Anticommuting sets for a cluster–Ising model on an infinite orthogonal-dimer chain

Each site has a spin ½ with Pauli matrices X, Y, Z, and a string is a product of these. H is the sum of h over all shifts of the site numbers by multiples of 4. Enclose the ground-state energy per cell, e₀, for
  (a) h = −4Z₄X₅Z₆Z₇ − Z₁X₂Z₃Z₄ − 4Z₁Z₂X₃Z₄ − 4Z₂Z₃X₄Z₅ + 2Z₁Z₂ − 3Z₁Z₃ + 2Z₂Z₃ + Z₂Z₄ − 3Z₃Z₄ + Z₄Z₅
  (b) h = −2Z₄X₅Z₆Z₇ − 2Z₁X₂Z₃Z₄ − 2Z₁Z₂X₃Z₄ − 3Z₂Z₃X₄Z₅ − Z₁Z₂ − Z₁Z₃ − Z₂Z₃ + 3Z₂Z₄ + 3Z₃Z₄ − Z₄Z₅

Bounds are rounded outwards (lower ones down, upper ones up). Percentages come from the rounded numbers as printed.

(a) Giving each term its own lowest eigenvalue, e₀ ≥ −25. After averaging the state over shifts, a string and its shifts have the same mean. These terms anticommute:
  Z₄X₅Z₆Z₇ with Z₄Z₅, Z₅Z₆, Z₅Z₇
  Z₁X₂Z₃Z₄ with Z₁Z₂, Z₂Z₃, Z₂Z₄
  Z₁Z₂X₃Z₄ with Z₁Z₃, Z₂Z₃, Z₃Z₄
  Z₂Z₃X₄Z₅ with Z₂Z₄, Z₃Z₄, Z₄Z₅
A sum Σ aP of mutually anticommuting strings squares to Σ a², so it is at least −√(Σ a²). Splitting the terms into such groups,
  2Z₁Z₂ − Z₁X₂Z₃Z₄ ≥ −√(4 + 1) = −√5
  2Z₂Z₃ − 4Z₁Z₂X₃Z₄ ≥ −√(4 + 16) = −2√5
  −3Z₃Z₄ − 4Z₂Z₃X₄Z₅ ≥ −√(9 + 16) = −5
  −3Z₅Z₇ − 4Z₄X₅Z₆Z₇ ≥ −√(9 + 16) = −5
  Z₂Z₄ + Z₄Z₅ ≥ −2 (term by term)
and e₀ ≥ −12 − 3√5 ≥ −18.7083.

Putting a = ⟨P⟩ gives Σ⟨P⟩² ≤ 1 on any such set. These inequalities can be added with weights, even where the sets overlap. The weighted sets
  7 × {Z₁Z₂X₃Z₄, Z₁Z₃}
  3 × {Z₁Z₂X₃Z₄, Z₂Z₃}
  1 × {Z₁Z₂X₃Z₄, Z₃Z₄}
  3 × {Z₁X₂Z₃Z₄, Z₂Z₃}
  3 × {Z₂Z₃X₄Z₅, Z₂Z₄}
  8 × {Z₂Z₃X₄Z₅, Z₃Z₄}
  3 × {Z₄X₅Z₆Z₇, Z₄Z₅}
  6 × {Z₄X₅Z₆Z₇, Z₅Z₆}
  2 × {Z₄X₅Z₆Z₇, Z₅Z₇}
add up to 11⟨Z₄X₅Z₆Z₇⟩² + 3⟨Z₁X₂Z₃Z₄⟩² + 11⟨Z₁Z₂X₃Z₄⟩² + 11⟨Z₂Z₃X₄Z₅⟩² + 6⟨Z₁Z₂⟩² + 9⟨Z₁Z₃⟩² + 6⟨Z₂Z₃⟩² + 3⟨Z₂Z₄⟩² + 9⟨Z₃Z₄⟩² + 3⟨Z₄Z₅⟩² ≤ 36. By Cauchy–Schwarz, with each squared coupling divided by its coefficient in that sum,
  ⟨h⟩² ≤ 36·(16/11 + 1/3 + 16/11 + 16/11 + 4/6 + 9/9 + 4/6 + 1/3 + 9/9 + 1/3) = 3444/11,
so e₀ ≥ −17.6944.

For an upper bound, start from the uniform mixture with Z₁Z₂ = Z₄Z₅ = −1, Z₁Z₃ = Z₃Z₄ = 1, repeated every four sites. With c = cos θ and s = sin θ, U = exp(iθG/2) has U†PU = cP + i·sPG if P anticommutes with G. Apply U, with all its repeats, in turn for
  G = Z₂Y₄Z₅, c₁ = 4/5, s₁ = −3/5
  G = Z₄Y₅Z₇, c₂ = 4/5, s₂ = 3/5
  G = Z₂Y₃Z₄, c₃ = 24/25, s₃ = −7/25
Only products of the fixed strings have nonzero means in the starting state, so ⟨Z₄X₅Z₆Z₇⟩ = s₂c₃ = 72/125, ⟨Z₁X₂Z₃Z₄⟩ = 0, ⟨Z₁Z₂X₃Z₄⟩ = −c₂s₃ = 28/125, ⟨Z₂Z₃X₄Z₅⟩ = −s₁ = 3/5, ⟨Z₁Z₂⟩ = −c₂ = −4/5, ⟨Z₁Z₃⟩ = c₂c₃ = 96/125, ⟨Z₂Z₃⟩ = −c₃ = −24/25, ⟨Z₂Z₄⟩ = −c₁ = −4/5, ⟨Z₃Z₄⟩ = c₁c₃ = 96/125, ⟨Z₄Z₅⟩ = −c₁c₂ = −16/25. This gives ⟨h⟩ = −4·(72/125) − 4·(28/125) − 4·(3/5) + 2·(−4/5) − 3·(96/125) + 2·(−24/25) − 4/5 − 3·(96/125) − 16/25 = −15.168.

Hence −17.6944 ≤ e₀ ≤ −15.168, a gap of 17% of the trial energy's depth below the spectrum's mean (at 0). A ring of 12 sites gives −16.065 (uncertified).

(b) Term by term, e₀ ≥ −19. Grouping the terms,
  −Z₂Z₃ − 2Z₁Z₂X₃Z₄ ≥ −√(1 + 4) = −√5
  3Z₂Z₄ − 2Z₁X₂Z₃Z₄ ≥ −√(9 + 4) = −√13
  3Z₃Z₄ − 3Z₂Z₃X₄Z₅ ≥ −√(9 + 9) = −3√2
  −Z₄Z₅ − 2Z₄X₅Z₆Z₇ ≥ −√(1 + 4) = −√5
  −Z₁Z₂ − Z₁Z₃ ≥ −2 (term by term)
and e₀ ≥ −2 − 3√2 − 2√5 − √13 ≥ −14.3204.

The weighted sets
  4 × {Z₁Z₂X₃Z₄, Z₃Z₄}
  2 × {Z₁X₂Z₃Z₄, Z₁Z₂}
  2 × {Z₁X₂Z₃Z₄, Z₂Z₃}
  1 × {Z₁X₂Z₃Z₄, Z₂Z₄}
  5 × {Z₂Z₃X₄Z₅, Z₂Z₄}
  2 × {Z₂Z₃X₄Z₅, Z₃Z₄}
  2 × {Z₄X₅Z₆Z₇, Z₄Z₅}
  2 × {Z₄X₅Z₆Z₇, Z₅Z₇}
add up to 4⟨Z₄X₅Z₆Z₇⟩² + 5⟨Z₁X₂Z₃Z₄⟩² + 4⟨Z₁Z₂X₃Z₄⟩² + 7⟨Z₂Z₃X₄Z₅⟩² + 2⟨Z₁Z₂⟩² + 2⟨Z₁Z₃⟩² + 2⟨Z₂Z₃⟩² + 6⟨Z₂Z₄⟩² + 6⟨Z₃Z₄⟩² + 2⟨Z₄Z₅⟩² ≤ 20. By Cauchy–Schwarz,
  ⟨h⟩² ≤ 20·(4/4 + 4/5 + 4/4 + 9/7 + 1/2 + 1/2 + 1/2 + 9/6 + 9/6 + 1/2) = 1272/7,
so e₀ ≥ −13.4802.

For an upper bound, start from the uniform mixture with Z₁Z₂ = Z₂Z₃ = Z₄Z₅ = 1, Z₃Z₄ = −1, repeated every four sites. Apply U, with all its repeats, in turn for
  G = Z₂Z₃Y₄, c₁ = 12/13, s₁ = −5/13
  G = Z₄Y₅Z₇, c₂ = 4/5, s₂ = −3/5
  G = Z₁Y₃Z₄, c₃ = 12/13, s₃ = −5/13
Then ⟨Z₄X₅Z₆Z₇⟩ = −s₂ = 3/5, ⟨Z₁X₂Z₃Z₄⟩ = 0, ⟨Z₁Z₂X₃Z₄⟩ = −s₃ = 5/13, ⟨Z₂Z₃X₄Z₅⟩ = −s₁ = 5/13, ⟨Z₁Z₂⟩ = c₂ = 4/5, ⟨Z₁Z₃⟩ = c₂c₃ = 48/65, ⟨Z₂Z₃⟩ = c₃ = 12/13, ⟨Z₂Z₄⟩ = −c₁ = −12/13, ⟨Z₃Z₄⟩ = −c₁c₃ = −144/169, ⟨Z₄Z₅⟩ = c₁c₂ = 48/65. This gives ⟨h⟩ = −2·(3/5) − 2·(5/13) − 3·(5/13) − 4/5 − 48/65 − 12/13 + 3·(−12/13) + 3·(−144/169) − 48/65 = −9843/845 ≤ −11.6485.

Hence −13.4802 ≤ e₀ ≤ −11.6485, a gap of 16% of the trial energy's depth below the spectrum's mean (at 0). A ring of 12 sites gives −12.095.